The best order of 7 unequal line charges in a linear harmonic trap

7 classical particles move on the x axis: 3 of kind A (charge q = 1, trap energy 0.5x² + 0.1x), 1 of kind B (charge q = 1, trap energy 0.5x² − 0.1x) and 3 of kind C (charge q = 2, trap energy x² − 0.4x). A pair at distance r adds −qq′ ln r. Find the order in the ground state, and enclose its energy E₀.

Bounds, including the cost of other orders, are rounded outwards (lower ones down, upper ones up), and the closest rival's energy down and its slack up. Percentages come from the printed bounds.

In a fixed order each pair energy is convex in x′ − x, so it lies above its tangent at trial positions, a constant force qq′/r. The particles then decouple. With G the net force on one from the others and the linear term, minimizing kx²/2 − Gx, where k = q, gives E ≥ E_trial − Σ (kx − G)²/(2k) for that whole order. Take AAABCCC at −3.42, −2.49, −1.68, −0.88, 0.17, 1.53, 3.03. For each later particle, a row gives the distance, the pair energy and the force on that particle.
A₁ | 0.93, 0.07257, 1.0753 | 1.74, −0.55389, 0.5747 | 2.54, −0.93216, 0.3937 | 3.59, −2.5563, 0.5571 | 4.95, −3.19878, 0.404 | 6.45, −3.72816, 0.3101
A₂ | 0.81, 0.21072, 1.2346 | 1.61, −0.47623, 0.6211 | 2.66, −1.95665, 0.7519 | 4.02, −2.78256, 0.4975 | 5.52, −3.41676, 0.3623
A₃ | 0.8, 0.22314, 1.25 | 1.85, −1.23037, 1.0811 | 3.21, −2.33254, 0.6231 | 4.71, −3.09938, 0.4246
B₄ | 1.05, −0.09758, 1.9048 | 2.41, −1.75925, 0.8299 | 3.91, −2.72707, 0.5115
C₅ | 1.36, −1.22994, 2.9412 | 2.86, −4.20329, 1.3986
C₆ | 1.5, −1.62186, 2.6667
particle | G | kx | slack
A₁ | −3.4149 | −3.42 | 1.3×10⁻⁵
A₂ | −2.4921 | −2.49 | 2.2×10⁻⁶
A₃ | −1.6695 | −1.68 | 5.5×10⁻⁵
B₄ | −0.8814 | −0.88 | 9.8×10⁻⁷
C₅ | 0.3551 | 0.34 | 5.7×10⁻⁵
C₆ | 3.029 | 3.06 | 0.00024
C₇ | 6.0738 | 6.06 | 4.8×10⁻⁵
The rows' pair energies sum to −10.89672 − 8.42148 − 6.43915 − 4.5839 − 5.43323 − 1.62186, and the trap adds 19.73435. The minimum for AAABCCC is therefore in [−17.6625, −17.6619].

trial for AAABCCC | lower | upper | gap/(Σ_pairs qq′)
equal spacing 1.1 from −3.8, matched to the equilibrium | −20.3 | −16.4 | 9.3%
equilibrium rounded to 0.1 | −17.703 | −17.650 | 0.13%
equilibrium rounded to 0.01 | −17.66241 | −17.66199 | 0.0010%
equilibrium rounded to 0.001 | −17.6620975 | −17.6620917 | 1.4×10⁻⁵%
Here Σ_pairs qq′ = 42.

The closest rival, AAACBCC, taken at −3.41, −2.48, −1.65, −0.54, 0.47, 1.54, 3.03, has the unbalanced forces −0.003, 0.02, −0.005, −0.014, 0.028, −0.044, 0.027, so it can't go below its energy less its slack, −17.523 − 0.002 = −17.525. Certifying all 140 orders at their equilibria, in interval arithmetic, took 0.3 s. The table has the lowest 14 and the highest two.
rank | order | spacings | E, at least
1 | AAABCCC | 0.93, 0.81, 0.80, 1.05, 1.35, 1.51 | −17.6620929
2 | AAACBCC | 0.93, 0.83, 1.11, 1.01, 1.06, 1.50 | −17.523
3 | AABACCC | 0.93, 0.83, 0.74, 1.07, 1.36, 1.51 | −17.509
4 | AAACCBC | 0.94, 0.83, 1.12, 1.33, 1.05, 1.19 | −17.417
5 | AAACCCB | 0.94, 0.83, 1.12, 1.34, 1.39, 1.25 | −17.382
6 | ABAACCC | 0.96, 0.77, 0.76, 1.08, 1.36, 1.51 | −17.349
7 | BAAACCC | 0.87, 0.79, 0.76, 1.08, 1.36, 1.51 | −17.166
8 | AABCACC | 0.94, 0.85, 1.07, 0.98, 1.09, 1.50 | −17.107
9 | AACABCC | 0.95, 1.17, 0.98, 0.76, 1.05, 1.50 | −17.071
10 | AACACBC | 0.96, 1.18, 0.99, 1.07, 1.05, 1.19 | −16.973
11 | ABACACC | 0.97, 0.79, 1.09, 0.98, 1.09, 1.50 | −16.943
12 | AACACCB | 0.96, 1.18, 0.99, 1.08, 1.39, 1.25 | −16.938
13 | AACBACC | 0.95, 1.18, 1.00, 0.71, 1.08, 1.50 | −16.923
14 | BAACACC | 0.88, 0.81, 1.10, 0.98, 1.09, 1.50 | −16.758
139 | CCCABAA | 1.48, 1.31, 0.94, 0.75, 0.75, 0.89 | −13.05
140 | CCCBAAA | 1.48, 1.31, 0.96, 0.70, 0.77, 0.89 | −12.90
The first equilibrium's energy is at most −17.6620928. So −17.6620929 ≤ E₀ ≤ −17.6620928, and the ground state is AAABCCC. Any other order costs at least 0.13 more, about 0.31% of Σ_pairs qq′.